Boundary terms in a cluster bound for the t–J model on the kagome lattice at n = 1/3

Spin-½ electrons move on an infinite two-dimensional lattice with sites A, B and C in each cell, and the operators c are projected so that no site is doubly occupied. Each cell's bonds, with the far end's cell offset in brackets, are A–B, A–C, B–C, B–A(1,0), C–A(0,1), B–C(1,−1). Each site has four bonds.

  H = Σ_bonds [−t T_ij + J(S_i·S_j − (1/4) n_i n_j)],

with T_ij = Σ_σ (c†_iσ c_jσ + h.c.), n_i = n_i↑ + n_i↓ and S_i the spin at i. Here t = −1 and J = 0.5. There are n = 1/3 electrons per site, or 1 per cell, and e is the ground-state energy per site.

Take the cluster A01 B01 C01 A02 C10 A11, with sites numbered 1 to 6 in that order. Sites are named by position, so B10 is site B of cell (1,0). Which equalities between the means of equivalent operators raise its lower bound on e most, starting from equal weights?

Bounds are rounded outwards (lower ones down, upper ones up). Gaps and percentages come from the printed numbers.

Averaging a ground state over the lattice's symmetries keeps its energy and gives equivalent terms equal means. All sites are equivalent. So if a cluster operator h has the same total coefficient, for each type of term, as one cell of H − μ Σ n_i, then 3e − μ = ⟨h⟩, which is at least the lowest level λ of h over all sectors of particle number and Sᶻ. Each bound has its own best μ, and a cluster's means refer to a mixture of the lowest states of h with the right density. The cluster has the bonds 12 13 23 25 26 34 56. Equal weights give
  h = (6/7)(T_12 + T_13 + T_23 + T_25 + T_26 + T_34 + T_56) + (3/7)(S_1·S_2 + S_1·S_3 + S_2·S_3 + S_2·S_5 + S_2·S_6 + S_3·S_4 + S_5·S_6) − (3/28)(n_1 n_2 + n_1 n_3 + n_2 n_3 + n_2 n_5 + n_2 n_6 + n_3 n_4 + n_5 n_6) − μ[0.5(n_1 + n_2 + n_3 + n_4 + n_5 + n_6)],
and e ≥ −0.856588 at μ ≈ −1.71. The largest sector has 90 states. Some of the means that should agree are (uncertified)
  T_12 −0.600, T_13 −0.555, T_23 −0.375, T_25 −0.465, T_26 −0.465, T_34 −0.719, T_56 0.181;
  S_1·S_2 0.043, S_1·S_3 0.040, S_2·S_3 0.072, S_2·S_5 0.00006, S_2·S_6 0.00006, S_3·S_4 0.0005, S_5·S_6 0.000;
  n_1 n_2 0.172, n_1 n_3 0.159, n_2 n_3 0.289, n_2 n_5 0.0002, n_2 n_6 0.0002, n_3 n_4 0.002, n_5 n_6 0.000;
  n_1 0.436, n_2 0.600, n_3 0.540, n_4 0.242, n_5 0.091, n_6 0.091.

Upper bounds come from trial states. Uncorrelated sites, filled at random, have energy −1/36. A Fermi sea with one fixed spin direction on each site (a net spin of 0.17 per site) gives e ≤ −0.666623. Separate strips holding 8/9 of the bonds, in matrix-product states of bond dimension 50, give e ≤ −0.630205. A gap is the distance from a lower bound to −0.666623, relative to the energy −1/36 + 0.666623 ≈ 0.638845 gained over the uncorrelated sites.

If operators F and G are equivalent in the lattice, a multiple of F − G may be added to h, and the best one forces ⟨F⟩ = ⟨G⟩. For the five types of operator whose means disagree most, among simple ones on up to three orbitals, imposing just the most violated relation gives
  T_56 − T_34, with mean 0.900: e ≥ −0.801948;
  n_2 − n_5, with mean 0.509: e ≥ −0.820079;
  n_2 T_56 − n_2 T_13, with mean 0.446: e ≥ −0.818956;
  n_5 T_12 − n_2 T_34, with mean 0.405: e ≥ −0.815129;
  T_14 − T_35, with mean 0.314: e ≥ −0.849222.
Each step below makes such trials and keeps the best, reoptimizing all coefficients. An arrow is a translation, and ~ another symmetry.
step | F | G | their sites | ⟨F⟩, ⟨G⟩ before | both after | lower bound | its rise as a share of the starting gap
1 | T_56 | T_34 | C10 A11 → C01 A02 | 0.181, −0.719 | −0.407 | −0.801948 | 29%
2 | n_2 n_6 | n_3 n_4 | B01 A11 ~ C01 A02 | 0.159, 0.001 | 0.062 | −0.762164 | 21%
3 | n_3 | n_4 | C01 ~ A02 | 0.504, 0.173 | 0.290 | −0.742185 | 11%
4 | n_2 | n_1 | B01 ~ A01 | 0.555, 0.188 | 0.462 | −0.728574 | 7.2%
5 | n_2 | n_6 | B01 ~ A11 | 0.462, 0.189 | 0.426 | −0.727547 | 0.5%
6 | n_2 T_14 | n_1 T_35 | B01 A01 A02 ~ A01 C01 C10 | 0.179, −0.096 | 0.140 | −0.724983 | 1.3%
7 | n_1 T_24 | n_1 T_36 | A01 B01 A02 ~ A01 C01 A11 | 0.113, −0.039 | 0.073 | −0.718065 | 3.6%
8 | T_25 | T_34 | B01 C10 ~ C01 A02 | −0.240, −0.447 | −0.471 | −0.713825 | 2.2%
9 | n_5 | n_4 | C10 ~ A02 | 0.441, 0.300 | 0.246 | −0.709436 | 2.3%
10 | n_6 | n_5 | A11 ~ C10 | 0.421, 0.246 | 0.333 | −0.699096 | 5.4%
11 | T_26 | T_25 | B01 A11 ~ B01 C10 | −0.036, −0.458 | −0.333 | −0.683558 | 8.2%
12 | S_2·S_6 | S_3·S_4 | B01 A11 ~ C01 A02 | 0.031, −0.091 | 0.026 | −0.666667 | 8.9%
13 | n_1 T_56 | n_3 T_56 | A01 C10 A11 ~ C01 C10 A11 | −0.076, −0.184 | −0.123 | −0.666667 | 0%
14 | n_4 T_23 | n_1 T_25 | A02 B01 C01 ~ A01 B01 C10 | −0.067, −0.086 | −0.081 | −0.666667 | 0%

At step 3 the largest mismatch, 0.620 between T_26 and T_23, would have gained 0.001300, against 0.019979 for the one kept. Steps 6, 7, 13 and 14 bring in operators that h did not contain. Rounded to three decimals, which removes steps 6, 7, 13 and 14, the final certificate, at μ = −2, adds to h
  0.286(T_56 − T_34) − 0.109(n_2 n_6 − n_3 n_4) − 0.143(n_3 − n_4) + 0.143(n_2 − n_1) + 0.857(n_2 − n_6) + 0.571(T_25 − T_34) + 1.143(n_5 − n_4) + (n_6 − n_5) + 0.286(T_26 − T_25) + 0.437(S_2·S_6 − S_3·S_4).
With 0, 1, 2, … electrons the lowest levels are about 0.000, −0.0005, −0.001, −0.001, −0.00009, 1.51, 4.28. The proved minimum gives e ≥ [−0.000755 − 2]/3 ≥ −0.666919. A separate certificate, not shown, has less rounded coefficients, and its own minimum over all particle numbers gives −0.666667.

Optimizing the weights of H's terms imposes 23 relations and gives −0.666667. Whole families, with S_ij = ½ c†_i σ c_j + h.c. (σ being the Pauli matrices), add next to nothing to that. The trials were of T_ij, n_i n_j, S_i·S_j, n_k T_ij, S_k·S_ij, n_k n_i n_j and n_k S_i·S_j, alone and in combination.

Result: −0.666667 ≤ e ≤ −0.666623, a gap of 0.0069%. The lower bound comes from the separate certificate for step 14.